The order of the low levels of He₂H₂⁴⁺ (60° rhombus, R = 1.5 bohr)

Two electrons move in the continuum around fixed nuclei: He(1), He(2), H(1) and H(2) go round a rhombus of side R, whose angle at He(1) is 60°, where R = 1.5. In atomic units Ĥ = h₁ + h₂ + 1/r₁₂, with h = −∇²/2 − 2/r_He(1) − 2/r_He(2) − 1/r_H(1) − 1/r_H(2). Energies omit the nuclear repulsion, 1/1.5 + 3·2/1.5 + 4/1.5 + 2/2.598 ≈ 8.103. The point group is Cs, with He(1) at (1.09, 0, 0), He(2) at (−0.29, 0.60, 0), H(1) at (−1.49, −0.30, 0) and H(2) at (−0.11, −0.89, 0). Levels are numbered 1¹A′, 2¹A′, … in each sector. How much of their order can be proved?

Bounds are rounded outwards (lower ones down, upper ones up). Gaps come from the printed numbers.

The states of h below −1.52 are counted by the eigenvalues above 1 of its Birman–Schwinger kernel. Expanding that in 1540 Sturmians, with a bound on the rest, shows that eigenvalue number 13 is at most 0.952, so there are only 12: 9×a′ + 3×a″. Gaussian orbitals |i⟩ approximate those, and 3×a″ + 6×a′ more allow for correlation. Bounds on their residuals prove h ≥ Σ eᵢ|i⟩⟨i| − 1.52(1 − P), where P projects on all 21. These are the main ones used below, with their radius about the centre of charge, their mean inverse distance from each kind of centre (which shows where they sit) and their e:

orbital | √⟨r²⟩ | ⟨1/r_He(1)⟩ | ⟨1/r_He(2)⟩ | ⟨1/r_H(1)⟩ | ⟨1/r_H(2)⟩ | e
1a′ | 0.992 | 1.14 | 1.55 | 0.60 | 0.81 | −4.945
2a′ | 1.26 | 1.62 | 1.20 | 0.56 | 0.67 | −3.992
3a′ | 1.38 | 0.64 | 0.88 | 0.81 | 1.22 | −3.230
1a″ | 1.58 | 0.66 | 0.74 | 0.52 | 0.65 | −2.612
4a′ | 1.8 | 0.64 | 0.70 | 1.10 | 0.76 | −2.515

Without repulsion a configuration has its bare energy, the sum of its e. A state with an electron outside P is only known to lie above −4.945 − 1.52 = −6.465, a ceiling on every bound from these orbitals. Bazley's projection restores part of the repulsion: by Cauchy–Schwarz, 1/r₁₂ is at least the operator that is (Q r₁₂ Q)⁻¹ on a set Q of configurations and 0 elsewhere, so that replacement lowers every level. Here Q holds all 441 products, and the true Ĥ in the same space gives upper bounds (15 s). Each gap is relative to the level's distance below the one-electron ion at −4.944.

level | leading configuration (uncertified) | its bare energy | lower | upper | gap
1¹A′ | (1a′)² 95% | −4.945 − 4.945 = −9.890 | −8.965 | −8.918 | 1.2%
1³A′ | 1a′ 2a′ 99% | −4.945 − 3.992 = −8.937 | −8.307 | −8.295 | 0.36%
2¹A′ | 1a′ 2a′ 90% | −4.945 − 3.992 = −8.937 | −7.895 | −7.810 | 3.0%
2³A′ | 1a′ 3a′ 98% | −4.945 − 3.230 = −8.175 | −7.573 | −7.554 | 0.73%
3¹A′ | 1a′ 3a′ 88% | −4.945 − 3.230 = −8.175 | −7.424 | −7.366 | 2.4%
4¹A′ | (2a′)² 72% | −3.992 − 3.992 = −7.984 | −7.130 | −7.064 | 3.1%
1³A″ | 1a′ 1a″ 98% | −4.945 − 2.612 = −7.557 | −6.962 | −6.944 | 0.90%
3³A′ | 1a′ 4a′ 97% | −4.945 − 2.515 = −7.460 | −6.916 | −6.894 | 1.1%
1¹A″ | 1a′ 1a″ 96% | −4.945 − 2.612 = −7.557 | −6.871 | −6.830 | 2.2%
5¹A′ | 1a′ 4a′ 64% | −4.945 − 2.515 = −7.460 | −6.850 | −6.799 | 2.7%
4³A′ | 2a′ 3a′ 94% | −3.992 − 3.230 = −7.222 | −6.640 | −6.620 | 1.2%

The same calculation puts every other level at −6.582 or above, so exactly 6·1 + 5·3 = 21 states lie lower, counting each level's spin and spatial degeneracy. The proved order is 1¹A′ < 1³A′ < 2¹A′ < 2³A′ < 3¹A′ < 4¹A′ < 1³A″ < 3³A′ < {1¹A″, 5¹A′} < 4³A′, with overlapping enclosures in braces. Repulsion puts 3³A′ below 1¹A″, although 1a′ 4a′ starts 0.097 above 1a′ 1a″.

Separate Temple–Lehmann bounds with correlated Gaussians narrow 1¹A′ to [−8.923540, −8.923266], 1³A′ to [−8.296832, −8.296529] and 1³A″ to [−6.95010, −6.94876].

Where one configuration makes up at least half of both a triplet and a singlet of the same symmetry, the best of these enclosures test Hund's rule. The means are those of the pure configuration in each spin:

configuration | levels | ⟨r₁₂⟩ | ⟨1/r₁₂⟩ | singlet − triplet | lower level
1a′ 2a′ | 1³A′, 2¹A′ | 1.72, 1.08 | 0.656, 1.26 | [0.401529, 0.486832] | triplet
1a′ 3a′ | 2³A′, 3¹A′ | 1.79, 1.51 | 0.639, 0.878 | [0.130, 0.207] | triplet
1a′ 1a″ | 1³A″, 1¹A″ | 1.82, 1.61 | 0.636, 0.794 | [0.07776, 0.12010] | triplet
1a′ 4a′ | 3³A′, 5¹A′ | 1.99, 1.92 | 0.586, 0.706 | [0.044, 0.117] | triplet